The order of 2 forms of C₄H₄ClN, by two-sided energy bounds

A. 2-Chloropyrrole, C₄H₄ClN, is the planar ring NH–C(Cl)–CH–CH–CH, numbered 1 to 5 in that order, with Cl6 on C2. The ring atoms lie on a circle in the yz plane, with z pointing from its centre to N1 and numbers increasing from +z towards +y, and outside bonds are radial. It has N1–C2 = 1.36, C2–C3 = 1.39, C3–C4 = 1.43, C4–C5 = 1.39, C5–N1 = 1.37, C2–Cl6 = 1.72, N–H = 1.01 and C–H = 1.09 Å. Its state is the lowest ¹A′ in Cs, from π₁² π₂² π₃² π₄².
B. 3-Chloropyrrole, C₄H₄ClN, is the planar ring NH–CH–C(Cl)–CH–CH, numbered 1 to 5 in that order, with Cl6 on C3. The ring atoms lie on a circle in the yz plane, with z pointing from its centre to N1 and numbers increasing from +z towards +y, and outside bonds are radial. It has N1–C2 = 1.37, C2–C3 = 1.39, C3–C4 = 1.42, C4–C5 = 1.39, C5–N1 = 1.37, C3–Cl6 = 1.73, N–H = 1.01 and C–H = 1.09 Å. Its state is the lowest ¹A′ in Cs, from π₁² π₂² π₃² π₄².

At each geometry Ĥ is the Coulomb Hamiltonian of 8 π electrons (44 more are frozen) in 6 orbitals: the highest occupied π orbitals of restricted Hartree–Fock in cc-pVDZ, and the virtual combinations that complete the STO-3G π space by largest overlap. Its rounded integrals define a finite-basis problem, not the continuum one. Bound the energy differences, in mEh, from k Lanczos steps on each Hartree–Fock (HF) determinant. Bounds are rounded outwards. Widths are taken from the printed bounds; other table entries, intermediate steps and diagnostics use unrounded values.

As exceptions, Ritz differences, bounds on differences and percentages based on them come from bounds that are already rounded. The percentage after “at least” is rounded down.

Count each spectrum from its own HF energy (−667.742 Eh for A), so that the first Lanczos element is a₁ = 0. Later diagonal elements are a_k, and off-diagonal ones b_k. β is the second level rounded down, proved by an untimed Cholesky factorization of the whole matrix with its lowest state lifted. Percentages are the largest uncertified weights of excitations.
form | HF energy | states | second level | β | largest part of b₁² | b₁ | a₂ | b₂
A | 0 | 105 | 44% π₃ → π₅ | 265 | 19% π₃ π₄ → π₅ π₆ | 199.65 | 881.84 | 324.19
B | −1.52295 | 105 | 43% π₃ → π₅ | 264 | 16% π₄² → π₅² | 200.03 | 882.07 | 322.61

The lowest Ritz value U is an upper bound, and Temple's U − σ²/(β − U) a lower one. Lehmann's, the best from the same moments, is the lowest level after adding the diagonal element that makes β an eigenvalue. Take k = 2. For B, U = 882.07/2 − √(882.07²/4 + 200.03²) ≈ −43.24, with the residual σ = 322.61×43.24/√(200.03² + 43.24²) = 68.16, so Temple gives −43.24 − 68.16²/307.24 ≈ −58.4. Lehmann's extra element is 264 + 322.61²/(882.07 − 264 + 200.03²/264) = 399.2, which gives −56.4. For A, U = 881.84/2 − √(881.84²/4 + 199.65²) ≈ −43.10, with the residual σ = 324.19×43.10/√(199.65² + 43.10²) = 68.41, so Temple gives −43.10 − 68.41²/308.10 ≈ −58.3. Lehmann's extra element is 265 + 324.19²/(881.84 − 265 + 199.65²/265) = 402.0, which gives −56.3.

To enclose the difference between A and B (uncertified, 1.589), start from that of the HF energies, add a bound on the first one's correlation energy, and subtract the opposite bound on the second's. The correlation energies shown use Lehmann's bound:
k | ms | correlation, B | correlation, A | Ritz difference (no bound) | Temple | Lehmann | width/difference
1 | 0.2 | [−151.6, 0] | [−150.5, 0] | 1.5 | [−149.0, 153.2] | [−149.0, 153.2] | 190
2 | 0.3 | [−56.4, −43.2] | [−56.3, −43.0] | 1.7 | [−13.6, 17.0] | [−11.6, 15.0] | 17
3 | 0.4 | [−48.6, −46.5] | [−48.6, −46.4] | 1.62 | [−1.2, 4.3] | [−0.6, 3.8] | 2.8
4 | 0.5 | [−47.47, −47.14] | [−47.42, −47.06] | 1.60 | [1.14, 2.03] | [1.24, 1.94] | 0.44
6 | 0.6 | [−47.269, −47.256] | [−47.205, −47.188] | 1.59 | [1.561, 1.614] | [1.573, 1.604] | 0.020
8 | 0.8 | [−47.263, −47.262] | [−47.197, −47.195] | 1.59 | [1.586, 1.592] | [1.587, 1.591] | 0.0025

Against the uncertified −47.262 and −47.196, the printed upper bounds at k = 4 are off by 0.122 and 0.136, which cancel to 0.014 in their difference. In the enclosure they add, along with Lehmann's 0.208 and 0.224, to 0.69 before its own rounding. The first row to prove that A lies above B is k = 4. Correlation within this space raises the difference by at least 4.2%.

form | largest weights (uncertified) | correlation, k = 8 | above B | kJ/mol | CCSD(T), kJ/mol
A | 94% RHF and 1.4% π₃ π₄ → π₅ π₆ | [−47.197, −47.195] | [1.587, 1.591] | [4.16, 4.18] | 3.5
B | 94% RHF and 1.5% π₄² → π₅² | [−47.263, −47.262] | 0 | 0 | 0

The last column, uncertified, correlates the valence electrons in all of cc-pVDZ. It puts A 16% below the middle of its interval, an effect of the small space that the bounds do not cover.